A ladder of bounds on the lowest ¹Σg⁺, ³Σu⁺ and ¹Σu⁺ levels of two electrons on four charges 3/4 (line, R = 2.5 bohr)

Two electrons move in the continuum around fixed point charges: X(1), X(2), X(3) and X(4) lie on a line in that order, with spacing R, where R = 2.5. In atomic units Ĥ = h₁ + h₂ + 1/r₁₂, with h = −∇²/2 − (3/4)/r_X(1) − (3/4)/r_X(2) − (3/4)/r_X(3) − (3/4)/r_X(4). Energies omit the Coulomb energy among the centres, 3·(9/16)/2.5 + 2·(9/16)/5 + (9/16)/7.5 = 0.975. The point group is D∞h, of whose rotations about the z axis only multiples of 45° are used to sort the states. In each of the sectors ¹Σg⁺ (totally symmetric), ³Σu⁺ (transforming like z) and ¹Σu⁺, the levels are E₀ ≤ E₁ ≤ …, with each multiplet counted once. Enclose E₀.

Bounds are rounded outwards (lower ones and ρ down, upper ones up). Percentage gaps come from the printed numbers.

The simplest bound unites the centres. With the hydrogen-like g_A = −∇²/2 − 3/r_A, h = (1/4)g_X(1) + (1/4)g_X(2) + (1/4)g_X(3) + (1/4)g_X(4), so dropping the repulsion and filling each g's shells gives at least −9 for singlets (1s²) and −5.625 for triplets (1s 2s). The states of h below −0.217 are counted by the eigenvalues above 1 of its Birman–Schwinger kernel. Expanding that in 1540 Sturmians, with a bound on the rest, shows that eigenvalue number 28 is at most 0.99, so there are only 27: 5×σg + 4×σu + 3×πu + 2×πg + 2×δg + δu + φu. Gaussian orbitals |i⟩ approximate those, and πu + σu + σg + πg more allow for correlation. Bounds on their residuals prove h ≥ Σ eᵢ|i⟩⟨i| − 0.217(1 − P), where P projects on all 33. These are the main ones used below, with their radius about the centre of charge, their mean inverse distance from each kind of centre (which shows where they sit) and their e:

orbital | √⟨r²⟩ | ⟨1/r_X(1)⟩ | ⟨1/r_X(2)⟩ | e
1σg | 2.19 | 0.31 | 0.65 | −1.0756
1σu | 3.15 | 0.42 | 0.49 | −0.9083
2σg | 3.90 | 0.48 | 0.36 | −0.7165
2σu | 4.2 | 0.38 | 0.45 | −0.5431
3σg | 4.7 | 0.21 | 0.28 | −0.4619
3σu | 6.2 | 0.24 | 0.19 | −0.3536

¹Σg⁺ has 6·7/2 (σg⊗σg) + 5·6/2 (σu⊗σu) + 4·5/2 (πu⊗πu) + 3·4/2 (πg⊗πg) + 2·3/2 (δg⊗δg) + 1·2/2 (δu⊗δu) + 1·2/2 (φu⊗φu) = 57 configurations. ³Σu⁺ has 6·5 (σg⊗σu) + 4·3 (πu⊗πg) + 2·1 (δg⊗δu) = 44 configurations. ¹Σu⁺ has 6·5 (σg⊗σu) + 4·3 (πu⊗πg) + 2·1 (δg⊗δu) = 44 configurations. Without repulsion a configuration has its bare energy, the sum of its e. A state with an electron outside P is only known to lie above −1.0756 − 0.217 = −1.2926, a ceiling on every bound from these orbitals. Bazley's projection restores part of the repulsion: by Cauchy–Schwarz, 1/r₁₂ is at least the operator that is (Q r₁₂ Q)⁻¹ on a set Q of configurations and 0 elsewhere, so that replacement lowers every level.

Alone in Q, a configuration is lifted by 1/⟨r₁₂⟩, which is less than its true ⟨1/r₁₂⟩, while the others stay at their bare energies. The lowest few are:

sector | configuration | bare | ⟨r₁₂⟩ | bare + 1/⟨r₁₂⟩ | ⟨1/r₁₂⟩
¹Σg⁺ | (1σg)² | −1.0756 − 1.0756 = −2.1512 | 2.785 | −1.79 | 0.482
¹Σg⁺ | (1σu)² | −0.9083 − 0.9083 = −1.8166 | 3.932 | −1.56 | 0.380
¹Σg⁺ | 1σg 2σg | −1.0756 − 0.7165 = −1.7921 | 3.939 | −1.54 | 0.381
¹Σg⁺ | 1σg 3σg | −1.0756 − 0.4619 = −1.5375 | 4.856 | −1.33 | 0.265
³Σu⁺ | 1σg 1σu | −1.0756 − 0.9083 = −1.9839 | 4.276 | −1.75 | 0.270
³Σu⁺ | 1σu 2σg | −0.9083 − 0.7165 = −1.6248 | 5.442 | −1.44 | 0.240
³Σu⁺ | 1σg 2σu | −1.0756 − 0.5431 = −1.6187 | 4.283 | −1.39 | 0.287
³Σu⁺ | 1σg 3σu | −1.0756 − 0.3536 = −1.4292 | 6.186 | −1.27 | 0.189
¹Σu⁺ | 1σg 1σu | −1.0756 − 0.9083 = −1.9839 | 2.677 | −1.61 | 0.503
¹Σu⁺ | 1σu 2σg | −0.9083 − 0.7165 = −1.6248 | 3.408 | −1.33 | 0.433
¹Σu⁺ | 1σg 2σu | −1.0756 − 0.5431 = −1.6187 | 4.140 | −1.38 | 0.392
¹Σu⁺ | 1σg 3σu | −1.0756 − 0.3536 = −1.4292 | 6.175 | −1.27 | 0.197

With Q made of all configurations of the lowest orbitals (38 s in all), each sector's first two levels are bounded as follows:

orbitals | size of Q in ¹Σg⁺ | E₀ ≥ | E₁ ≥ | size of Q in ³Σu⁺ | E₀ ≥ | E₁ ≥ | size of Q in ¹Σu⁺ | E₀ ≥ | E₁ ≥
1 | 1 | −1.8166 | −1.7922 | 0 | −1.9839 | −1.6248 | 0 | −1.9839 | −1.6248
2 | 2 | −1.7942 | −1.7921 | 1 | −1.7501 | −1.6248 | 1 | −1.6248 | −1.6187
3 | 4 | −1.7938 | −1.5495 | 2 | −1.7442 | −1.6187 | 2 | −1.6187 | −1.6109
5 | 5 | −1.7919 | −1.5484 | 2 | −1.7442 | −1.6187 | 2 | −1.6187 | −1.6109
7 | 10 | −1.7896 | −1.5407 | 6 | −1.7412 | −1.4292 | 6 | −1.6099 | −1.4292
12 | 15 | −1.7895 | −1.5402 | 10 | −1.7408 | −1.4174 | 10 | −1.6075 | −1.3652
18 | 28 | −1.7884 | −1.5376 | 19 | −1.7401 | −1.4142 | 19 | −1.6069 | −1.3613
27 | 39 | −1.7880 | −1.5372 | 28 | −1.7400 | −1.4140 | 28 | −1.6061 | −1.3602
30 | 48 | −1.7861 | −1.5351 | 35 | −1.7398 | −1.4136 | 35 | −1.6054 | −1.3587
33 | 57 | −1.7846 | −1.5334 | 44 | −1.7395 | −1.4133 | 44 | −1.6025 | −1.3559

For a normalized ψ of K symmetrized correlated Gaussians, λ = ⟨Ĥ⟩ is an upper bound and r = (Ĥ − λ)ψ is the residual. If λ < ρ ≤ E₁, then (Ĥ − E₀)(Ĥ − ρ) ≥ 0, which gives Temple's E₀ ≥ λ − ‖r‖²/(ρ − λ). Even with half its kinetic energy, h is certified to stay above −1.45. So with T the electrons' kinetic energy and any s > 0, Ĥ + c ≥ (T + s)/2 for c = 2.9 + s/2. Dividing the product by Ĥ + c discounts the residual's short wavelengths, and gives the weighted bound E₀ ≥ λ − μ(ρ + c)/(ρ − λ) for a certified μ ≥ 2⟨r|(T + s)⁻¹|r⟩. Both norms are rounded up far enough to cover the rounding of λ.

¹Σg⁺ has ρ = −1.534, s = 0.5 and c = 3.15:

K | λ | ‖r‖² | μ | Temple's bound | weighted bound | seconds
4 | −1.755 | 0.203 | 0.0420 | −2.674 | −2.063 | 0.3
8 | −1.770 | 0.170 | 0.0167 | −2.491 | −1.885 | 0.6
16 | −1.7766 | 0.113 | 0.00416 | −2.243 | −1.8044 | 1.4
32 | −1.77802 | 0.0520 | 0.000782 | −1.992 | −1.78320 | 3.1
64 | −1.778275 | 0.0231 | 8.92×10⁻⁵ | −1.8729 | −1.778866 | 8.4
128 | −1.7783036 | 0.00785 | 7.27×10⁻⁶ | −1.8105 | −1.7783517 | 25
256 | −1.77830588 | 0.00259 | 7.75×10⁻⁷ | −1.7890 | −1.77831101 | 93

In the last row ρ − λ = 0.24430588, so the weighted bound subtracts 7.75×10⁻⁷·1.616/0.24430588 ≤ 0.00000513.

³Σu⁺ has ρ = −1.414, s = 0.5 and c = 3.15:

K | λ | ‖r‖² | μ | Temple's bound | weighted bound | seconds
4 | −1.717 | 0.202 | 0.0322 | −2.384 | −1.902 | 0.2
8 | −1.7302 | 0.167 | 0.0130 | −2.259 | −1.8016 | 0.4
16 | −1.7347 | 0.0964 | 0.00313 | −2.036 | −1.7517 | 1.0
32 | −1.73585 | 0.0523 | 0.000519 | −1.899 | −1.73865 | 2.7
64 | −1.736036 | 0.0178 | 5.37×10⁻⁵ | −1.7914 | −1.736326 | 7.2
128 | −1.7360554 | 0.00773 | 4.41×10⁻⁶ | −1.7601 | −1.7360792 | 22
256 | −1.73605683 | 0.00270 | 5.86×10⁻⁷ | −1.74445 | −1.73605999 | 91

In the last row ρ − λ = 0.32205683, so the weighted bound subtracts 5.86×10⁻⁷·1.736/0.32205683 ≤ 0.00000316.

¹Σu⁺ has ρ = −1.356, s = 0.5 and c = 3.15:

K | λ | ‖r‖² | μ | Temple's bound | weighted bound | seconds
4 | −1.567 | 0.264 | 0.0533 | −2.82 | −2.021 | 0.3
8 | −1.583 | 0.183 | 0.0202 | −2.390 | −1.743 | 0.6
16 | −1.5911 | 0.111 | 0.00575 | −2.064 | −1.6350 | 1.2
32 | −1.59327 | 0.0638 | 0.00111 | −1.863 | −1.60167 | 2.7
64 | −1.59365 | 0.0287 | 0.000135 | −1.715 | −1.59467 | 7.9
128 | −1.5936987 | 0.00947 | 1.19×10⁻⁵ | −1.6336 | −1.5937886 | 26
256 | −1.59370255 | 0.00336 | 1.30×10⁻⁶ | −1.6079 | −1.59371237 | 97

In the last row ρ − λ = 0.23770255, so the weighted bound subtracts 1.30×10⁻⁶·1.794/0.23770255 ≤ 0.00000982.

Here are the lower bounds together. In brackets is each one's gap to the best upper bound, relative to the ionization energy (the ion's ground energy, from a separate trial function, less this level's upper bound: −1.075 + 1.778 = 0.703 for ¹Σg⁺, −1.075 + 1.736 = 0.661 for ³Σu⁺, −1.075 + 1.593 = 0.518 for ¹Σu⁺).

method | ¹Σg⁺ | ³Σu⁺ | ¹Σu⁺
united centres | −9 (1027%) | −5.625 (588%) | −9 (1430%)
bare | −2.1512 (53%) | −1.9839 (37%) | −1.9839 (75%)
Bazley, one configuration | −1.8166 (5.4%) | −1.7501 (2.1%) | −1.6248 (6.0%)
Bazley, 33 orbitals | −1.7846 (0.90%) | −1.7395 (0.52%) | −1.6025 (1.7%)
Temple | −1.7890 (1.5%) | −1.74445 (1.3%) | −1.6079 (2.7%)
weighted | −1.77831101 (0.00073%) | −1.73605999 (0.00048%) | −1.59371237 (0.0019%)
E₀ ∈ | [−1.77831101, −1.77830588] | [−1.73605999, −1.73605683] | [−1.59371237, −1.59370255]

³Σu⁺ − ¹Σg⁺ is in [0.04224589, 0.04225418], and the first row whose bound on ³Σu⁺ proves that order is "Bazley, one configuration". ¹Σu⁺ − ¹Σg⁺ is in [0.18459351, 0.18460846], and the first row whose bound on ¹Σu⁺ proves that order is "Bazley, one configuration". Adding 0.975 for the centres puts ¹Σg⁺ below −0.803, at least 0.240 below separated centres with one 1s electron on a charge 3/4 and one 1s electron on another charge 3/4 (−9/32 − 9/32 = −0.5625), which is not the only way to break up. Adding 0.975 for the centres puts ³Σu⁺ below −0.761, at least 0.198 below separated centres with one 1s electron on a charge 3/4 and one 1s electron on another charge 3/4. The lowest triplet is ³Σu⁺, as the same methods give ³Σg⁺ ≥ −1.5478, ³Πu ≥ −1.4016, ³Πg ≥ −1.3170 and at least −1.2926 in every other sector. The last trial functions have these means, which are not bounds (Σ runs over the electrons, and equivalent centres are averaged):

state | kinetic energy | r₁₂ | 1/r₁₂ | Σ1/r_X(1) | Σ1/r_X(2)
¹Σg⁺ | 0.660 | 4.29 | 0.285 | 0.723 | 1.093
³Σu⁺ | 0.750 | 5.00 | 0.226 | 0.791 | 1.017
¹Σu⁺ | 0.727 | 4.11 | 0.299 | 0.753 | 0.993